Temple's bound with a proved gap for a 16-site piece of the square lattice in the Hubbard model

The sites, with one orbital each, lie on a square grid:

 1   2
 3   4   5   6   7   8
 9  10      11  12  13
    14  15  16

The 20 nearest-neighbour bonds are 1–2, 3–4–5–6–7–8, 9–10, 11–12–13, 14–15–16, 1–3, 2–4, 3–9, 4–10, 6–11, 7–12, 8–13, 10–14 and 11–16. The Hamiltonian is H = −t Σ hᵢⱼ + Σ εᵢnᵢ + U Σ nᵢ↑nᵢ↓, where hᵢⱼ = Σσ (c†ᵢσ cⱼσ + h.c.) hops along a bond. Here t = 1 and U = 4, so energies are in units of t. The site energy εᵢ is 3 on site 15, and 0 elsewhere.

With four electrons and total spin 0, this finite lattice model has 5,440 multiplets, with energies E₀ ≤ E₁ ≤ …. We bound E₀ from both sides, using only products of the Hamiltonian with vectors.

Bounds are rounded outwards: lower ones (including Temple's ρ) down, and upper ones (the mean energies) up. Differences and percentages come from the printed numbers.

Temple's inequality says that a state with mean energy m and variance σ² gives E₀ ≥ m − σ²/(ρ − m), provided that m < ρ ≤ E₁. It follows from ⟨(H − E₀)(H − ρ)⟩ ≥ 0. A Ritz value for E₁ is an upper bound, so it can't serve as ρ. But the repulsion is positive, so no level Eⱼ falls as U grows, and at U = 0 all are known. The one-electron levels are −2.6597, −2.4739, −1.3958, −1.3276, −1.0499, −0.6273, −0.3105, −0.0927, 0.2449, 0.4975, 0.9292, 1.1897, 1.3726, 2.4726, 2.6173 and 3.6138. Listing their occupations from the lowest up, the free singlets begin:

level | occupations | energy
E₀ | 22 | −10.2672
E₁ | 211 | −9.1891
E₂ | 2101 | −9.1209
E₃ | 121 | −9.0033
E₄ | 1201 | −8.9351
E₅ | 21001 | −8.8432

The free E₁ gives ρ = −9.190, but at U = 4 the best trial state has m = −9.4795175, which leaves little room. So start from E₂ ≥ −9.121 and raise U in steps, with the start and the steps planned from the numerical low spectrum up to the final U. Eⱼ ≥ x means that at most j levels lie below x, so finding i of them in a window under x leaves at most j − i below the window, there and at all larger U. Residuals verify each value to 10⁻⁴ (0.03 s in all, without the planning).

U | known | eigenvalues found below that | conclusion
0.15 | E₂ ≥ −9.121 | −9.1387 | E₁ ≥ −9.139

So ρ = −9.139 is valid at U = 4. The trial states are Lanczos vectors grown from the free ground singlet, which has Σ⟨nᵢ↑nᵢ↓⟩ = 0.007 + 0.010 + 0.038 + 0.078 + 0.006 + 2×0.028 + 0.045 + 0.008 + 0.011 + 0.023 + 0.047 + 0.009 + 2×0.001 + 0.000003 ≈ 0.340, and so m ≈ −10.2672 + 4×0.340. The tridiagonal matrix begins with −8.91, −0.10, 1.87, 5.04, 1.21 on its diagonal and 2.12, 3.34, 6.83, 4.91 beside it. Lehmann's bound is Temple's for the vector of the same Krylov space that makes it highest. Widths are shares of the 0.573 that m gains in all.

Lanczos steps | m ≥ E₀ | σ² | ρ − m | Temple | width | Lehmann | width
0 | −8.907 | 4.48 | −0.232 | no bound | – | no bound | –
1 | −9.3898 | 0.5517 | 0.2508 | −11.59 | 384% | −11.40 | 351%
2 | −9.443 | 0.244 | 0.304 | −10.25 | 141% | −9.99 | 95%
3 | −9.468 | 0.0585 | 0.329 | −9.65 | 32% | −9.60 | 23%
4 | −9.475 | 0.0281 | 0.336 | −9.559 | 15% | −9.525 | 8.7%
6 | −9.47899 | 0.00312 | 0.33999 | −9.4882 | 1.6% | −9.4843 | 0.93%
8 | −9.47940 | 0.000507 | 0.34040 | −9.4809 | 0.26% | −9.48024 | 0.15%
10 | −9.479494 | 0.0000974 | 0.340494 | −9.47979 | 0.052% | −9.47966 | 0.029%
12 | −9.4795136 | 0.0000214 | 0.3405136 | −9.479577 | 0.011% | −9.479547 | 0.0058%
15 | −9.4795175 | 0.0000016 | 0.3405175 | −9.479523 | 0.00096% | −9.479521 | 0.00061%

Taking E₀ ≈ −9.4795175, after three steps the upper bound is off by 0.012 and Temple's by 0.17. The inequality allows the admixed states to sit at ρ, 0.341 above E₀, while their typical excitation energy σ²/(m − E₀) is 0.0585/0.012 ≈ 4.9. The numerical E₁ ≈ −8.477 in place of ρ would narrow Temple's last bracket by a factor of 2.94. Temple's last bound is −9.479523, and Lehmann's best gives −9.479521 ≤ E₀ ≤ −9.4795175. This singlet is nondegenerate, with the next at least 0.3405175 higher.